A bulk exciton with Rashba coupling in both bands

In effective atomic units, H = ½p² + ½(σ_xp_y − σ_yp_x) + 0.2(τ_xp_y − τ_yp_x) − 1/r describes the relative motion at zero total momentum, with Pauli matrices σ and τ for the two carriers and no exchange. Enclose E, the lowest level with J_z = L_z + (σ_z + τ_z)/2 = 0, even parity under x → −x combined with σ_xτ_x and even parity in z, in the 3D continuum.

Bounds are rounded outwards (lower ones down, upper ones up), and each ε up to which W ≥ 0 is proved is rounded down. Gaps and percentages come from the printed numbers.

The mirror parity makes the two helicities equal, so the couplings add. Without the attraction, H₀ has in this sector the lowest band ½p² − √((0.7p_y)² + (0.7p_x)²). Its minimum is at |p| = 0.7, where the energy is E₀ = −0.7²/2 = −0.245. Below, a label (m, spin) stands for its normalized projection on the mirror sector, so that m = 0 with ↑↓ has the spinor (|↑↓⟩ + |↓↑⟩)/√2.

Absorbing the coupling into a matrix gauge field costs at most (0.49 + 0.49)/2, so the diamagnetic inequality gives E ≥ −0.5 − 0.49 = −0.99. Giving 0.29p² to the attraction puts its lowest level in this sector, n = 1, at −0.5/0.58. Then the band of H₀ − 0.29p² starts at −0.7²/0.84 = −7/12. Together, E ≥ −1.4455. From above, the trial function e^(−λr) with nℓ, m, spin = 1s, 0, ↑↓ has ⟨H⟩ = 0.5λ² − λ, and λ = 1 gives E ≤ −0.5.

To prove E ≥ ε, show that H − ε has no negative eigenvalue. For a share t of the kinetic energy, write H − ε = [t(p² + λ²)/2 − 1/r] + W. The bracket is diagonal in the Sturmians, which are Coulomb functions with the common exponent λ and ⟨1/r⟩ = 1. Its entries are tλn − 1, with n = radial nodes + ℓ + 1, so only the first few are negative. If W ≥ 0, then W ≥ WP(PWP)⁻¹PW for any projector P (Aronszajn), and with P on a few Sturmians that leaves a finite matrix. For one function φ, with w = ⟨s, Wφ⟩ on each Sturmian s, the determinant changes sign, so that one negative eigenvalue is lifted, if ⟨φ, Wφ⟩ + Σw²/(tλn − 1) < 0. Sturmians left out of a table have w = 0.

Take t = 0.48, λ = 1.5 and ε = −1.04. Then the band of H₀ − 0.24p² starts at −0.7²/1.04 = −49/104. That is at least ε + tλ²/2 = −0.5, so W ≥ 0. For the single Sturmian φ with nℓ, m, spin = 1s, 0, ↑↓,
  Wφ = [0.78/r − 0.085 + ½(σ_xp_y − σ_yp_x) + 0.2(τ_xp_y − τ_yp_x)]φ.
The table has each operator's element between s and φ at λ = 1. By scaling, w is their sum with the weights −0.085/1.5 ≈ −0.056667, 0.5 and 0.2, plus 0.78 for s = φ.
s (nℓ, m, spin) | overlap | σ_xp_y − σ_yp_x | τ_xp_y − τ_yp_x | w | tλn − 1 | w²/(tλn − 1)
1s, 0, ↑↓ | 1 | 0 | 0 | 0.7233 | −0.28 | −1.868
2s, 0, ↑↓ | −√2/2 | 0 | 0 | 0.04007 | 0.44 | 0.0036
2p, 1, ↓↓ | 0 | −1 | −1 | −0.7000 | 0.44 | 1.114
The last column and ⟨φ, Wφ⟩ = 0.7233 add up to −0.027 < 0. That lifts the bracket's only negative entry, so E ≥ −1.04.

A mixture φ = Σ c·s does better, at t = 0.48, λ = 1.3 and ε = −0.899. Then the band of H₀ − 0.24p² starts at −0.7²/1.04 = −49/104. That covers ε + tλ²/2 = −0.4934. With ⟨X⟩ for ⟨s, Xφ⟩ at λ = 1.3,
  w = ⟨s, Wφ⟩ = 0.676·n·c + 0.054⟨1⟩ + 0.5⟨σ_xp_y − σ_yp_x⟩ + 0.2⟨τ_xp_y − τ_yp_x⟩.
s (nℓ, m, spin) | c | ⟨1⟩ | ⟨σ_xp_y − σ_yp_x⟩ | ⟨τ_xp_y − τ_yp_x⟩ | w | tλn − 1 | w²/(tλn − 1)
1s, 0, ↑↓ | 20 | 15.385 | −9.0000 | −9.0000 | 8.0508 | −0.376 | −172.38
2s, 0, ↑↓ | 0 | −9.9365 | 0 | 0 | −0.53657 | 0.248 | 1.16
2p, 1, ↓↓ | 9 | 13.846 | −21.394 | −21.394 | −2.0601 | 0.248 | 17.113
3s, 0, ↑↓ | −1 | −2.3077 | 5.1962 | 5.1962 | 1.4847 | 0.872 | 2.5279
3p, 1, ↓↓ | 0 | −6.9231 | 0 | 0 | −0.37385 | 0.872 | 0.160
3d, 0, ↑↓ | 1 | 2.3077 | −7.3485 | −7.3485 | −2.9913 | 0.872 | 10.261
4s, 0, ↑↓ | 0 | 1.33235 | 0 | 0 | 0.071947 | 1.496 | 0.00346
4p, 1, ↓↓ | 0 | 0 | 2.0839 | 2.0839 | 1.4587 | 1.496 | 1.4223
4d, 0, ↑↓ | 0 | −0.94211 | 0 | 0 | −0.050874 | 1.496 | 0.00173
4f, 1, ↓↓ | 0 | 0 | −1.8974 | −1.8974 | −1.3282 | 1.496 | 1.18
Here Σ cw = 138.0 and the last column sums to −138.6. Their total is negative, so E ≥ −0.899.

Now P takes all Sturmians with n ≤ N. The upper bound is Rayleigh–Ritz's in the same shells, with its own λ, and both are checked in interval arithmetic.
N | functions | λ | t | lower | upper | gap/binding | seconds, given λ
1 | 1 | 1.4 | 0.52 | −1.03 | −0.50 | 0.82 | 0.007
2 | 3 | 1.4 | 0.46 | −0.913 | −0.850 | 0.098 | 0.007
3 | 6 | 1.3 | 0.488 | −0.8917 | −0.8821 | 0.015 | 0.009
5 | 15 | 1.3 | 0.486 | −0.888753 | −0.888623 | 2.0e-4 | 0.01
7 | 28 | 1.3 | 0.486 | −0.88871751 | −0.8887160 | 2.3e-6 | 0.01
10 | 55 | 1.3 | 0.48 | −0.8887171363 | −0.8887171348 | 2.3e-9 | 0.01
The binding energy obeys 0.6437171348 ≤ E₀ − E ≤ 0.6437171363, and relative gaps use its lower end. The earlier lower bounds fall short of the best upper one by 16% (diamagnetic inequality), 86% (shared kinetic energy), 24% (one-function projection) and 1.6% (mixture).

Perturbation theory from −1/2 adds −0.49 (ℓ = 1) at second order. Its total, −0.990, is below the best lower bound by 16% of the binding energy.

Keeping only the lowest angular momenta, at N = 5 and the same λ, with t searched afresh:
max ℓ | its weight in ψ at N = 10 (uncertified) | lower | upper
0 | 0.6713 | −1.03 | −0.49
1 | 0.3012 | −0.909 | −0.862
2 | 0.0236 | −0.8909 | −0.8846
3 | 0.0036 | −0.88894 | −0.88831

At N = 5 and λ = 1.3, a small t leaves more Sturmians with tλn < 1, and a large t makes W ≥ 0 fail sooner:
t | 1/(tλ) | W ≥ 0 is proved up to ε = | lower
0.05 | 15.4 | −0.3002 | none found
0.1 | 7.69 | −0.3568 | none found
0.3 | 2.56 | −0.6035 | −0.88896
0.486 | 1.58 | −0.8874 | −0.888753
0.74 | 1.04 | −1.5677 | −1.568

The best Ritz function's moments (uncertified), with the first trial's in brackets, are ⟨1/r⟩ ≈ 1.10 (1.00), ⟨r⟩ ≈ 1.34 (1.50), ⟨σ_xp_y − σ_yp_x⟩ ≈ −0.973 (0), ⟨τ_xp_y − τ_yp_x⟩ ≈ −0.973 (0) and ⟨σ·τ⟩ ≈ 1.00 (1.00).

Other levels, bounded the same way:
sector | level | lower | upper | level − E ≥ | ≤
J_z = 0, odd mirror parity, even in z | 1 | −0.58370 | −0.58369 | 0.30501 | 0.30503
J_z = 1, even in z | 1 | −0.78888 | −0.78887 | 0.09983 | 0.09985
J_z = 2, even in z | 1 | −0.48964 | −0.48963 | 0.39907 | 0.39909

Varying a factor on the coupling:
factor | E₀ | binding at least | at most
0.3 | −0.02205 | 0.52032 | 0.52036
0.7 | −0.1201 | 0.58640 | 0.58641
1 | −0.245 | 0.64371 | 0.64372
1.4 | −0.4802 | 0.71813 | 0.71817